Contact forces on a line: energy bounds for AAAABB with masses 1 : 6

Particles on a continuous line, at zero total momentum, have H = Σpᵢ²/2mᵢ − Σgᵢⱼ δ(xᵢ − xⱼ), with ħ = 1, masses m_A = 1 and m_B = 6, and couplings g_AA = −1, g_AB = 1 and g_BB = 1. Like particles are bosons. Bound the bottom E of the spectrum of AAAABB, and test its stability.

Bounds given as decimals are rounded outwards (lower ones down, upper ones up), and decimal values of ε down. Percentages come from the printed numbers.

Pairs. If the kinetic energy is shared out as Σaᵢⱼpᵢⱼ², with pᵢⱼ conjugate to xᵢ − xⱼ, each attractive pair contributes at least −g²/4a. With μ the reduced mass, the naive a = 1/(10μ) drops the pairs' overall motion, and Hall and Post's a = (mᵢ + mⱼ)/(2μΣm) does not. Their optimized version also mixes spectators' momenta into each pᵢⱼ (particles are numbered alphabetically). Percentages are gaps to the best upper bound, relative to its size.
The attractive pairs AB and BB get a = (7/60, 1/30) and E ≥ 8 × (−15/7) − 15/2 = −345/14 (491%), or a = (49/192, 1/8) and E ≥ 8 × (−48/49) − 2 = −482/49 (136%). With p₁₅ = (p₁ − p₅)/2 − (67/163)(p₂ + p₃ + p₄) − (64/163)p₆ and p₅₆ = (p₅ − p₆)/2, the shares can be a = (0.30111, 0.13890), rounded down, and E ≥ −8.442 (102%).

Orderings. Cut space into the orderings of the particles, and split each contact's g into shares y and y′ for the two orderings that meet there. In one ordering, give the particles numbers u that step up by y from left to right. Completing the squares |∂ᵢΨ + 2mᵢuᵢΨ|², with Σmu shifted to 0, absorbs those shares and leaves the energy ε = −2[Σmu² − (Σmu)²/Σm], so E ≥ min ε. One choice is y = g/2. Another is Barta's, 2mᵢuᵢ = −∂ᵢ ln ψ for ψ = exp(−Σκᵢⱼ|xᵢ − xⱼ|) with κ = μg, and then ε is ψ's local energy. Mirror images are counted together.
Here κ = −1/2 (AA), 6/7 (AB) and 3 (BB).
ordering | ε for y = g/2 | 2mu from ψ | its ε
AAAABB | −4 | −3/14, −17/14, −31/14, −45/14, 3/7, 45/7 | −580/49
AAABAB | −263/32 | −3/14, −17/14, −31/14, −9/7, −3/2, 45/7 | −388/49
AAABBA | −4 | −3/14, −17/14, −31/14, −9/7, 33/7, 3/14 | −256/49
AABAAB | −23/8 | −3/14, −17/14, −3, −1/2, −3/2, 45/7 | −304/49
AABABA | −335/32 | −3/14, −17/14, −3, −1/2, 33/7, 3/14 | −172/49
AABBAA | −4 | −3/14, −17/14, −3, 3, 17/14, 3/14 | −148/49
ABAAAB | −47/32 | −3/14, −33/7, 1/2, −1/2, −3/2, 45/7 | −328/49
ABAABA | −4 | −3/14, −33/7, 1/2, −1/2, 33/7, 3/14 | −4
BAAAAB | −4 | −45/7, 3/2, 1/2, −1/2, −3/2, 45/7 | −460/49
Halving is limited by AABABA, where u = (0, −1/2, 0, 1/2, 1, 3/2) and E ≥ −2[35/4 − (15/2)²/16] = −335/32 (151%). Barta's choice is limited by AAAABB, and gives E ≥ −580/49 (184%).

Best shares. Maximizing min ε, with y + y′ ≥ g at each contact, is a convex problem, whose solution is rounded here. The last column compares its multipliers with the orderings' probabilities in the best one-term trial state, each rounded so that they add up to 1.
ordering | y | ε | probability
AAAABB | −0.03, −0.5, −0.5, 0.91, 0.5 | −4.591 | 0.137 / 0.028
AAABAB | −0.27, −0.5, 0.52, 0.09, 0.62 | −4.672 | 0.086 / 0.030
AAABBA | −0.43, −0.5, 0.73, 0.5, 0.38 | −4.584 | 0.338 / 0.312
AABAAB | −0.5, 0.21, 0.48, −0.5, 0.8 | −4.613 | 0.035 / 0.022
AABABA | −0.5, 0.36, 0.27, 0.43, 0.2 | −4.629 | 0.164 / 0.229
AABBAA | −0.5, 0.57, 0.5, 0.57, −0.5 | −4.600 | 0.204 / 0.331
ABAAAB | −0.05, 0.79, −0.5, −0.5, 0.97 | −4.687 | 0.009 / 0.008
ABAABA | 0.03, 0.64, −0.5, 0.64, 0.03 | −4.606 | 0.026 / 0.040
BAAAAB | 1.05, −0.5, −0.5, −0.5, 1.05 | −4.660 | 0.001 / <0.001
So E ≥ −4.687, and with six decimals in y, E ≥ −4.606 (10%, 0.08 s).

Upper bounds. The state exp(−Σ c × gap between neighbours) is continuous if each rate c depends only on the two groups that the gap separates, and an ordering then has weight Π1/c, as does its mirror image.
Barta's ψ has c = 3/14 (A|AAABB), 45/7 (B|AAAAB), 10/7 (AA|AABB), 69/14 (AB|AAAB), 48/7 (BB|AAAA), 51/14 (AAA|ABB) and 31/7 (AAB|AAB), and the weighted mean of its ε gives E ≤ −3.951. Rates (0.56, 5.8, 1.8, 5.2, 5.7, 3.6, 4.9) give −4.147, and a sum of six such terms gives −4.173 (1.4 s).

Result. The same method bounds the fragments, whose energies are the break-up thresholds. For the whole cluster, −4.606 ≤ E ≤ −4.173. The thresholds obey E(AAABB) ≥ −4.337, E(AABB) + E(AA) ≥ −3.861, E(ABB) + E(AAA) ≥ −2.987 and E(AAAA) + E(BB) ≥ −1.500, and the rest are no lower than the last, so stability is not proved.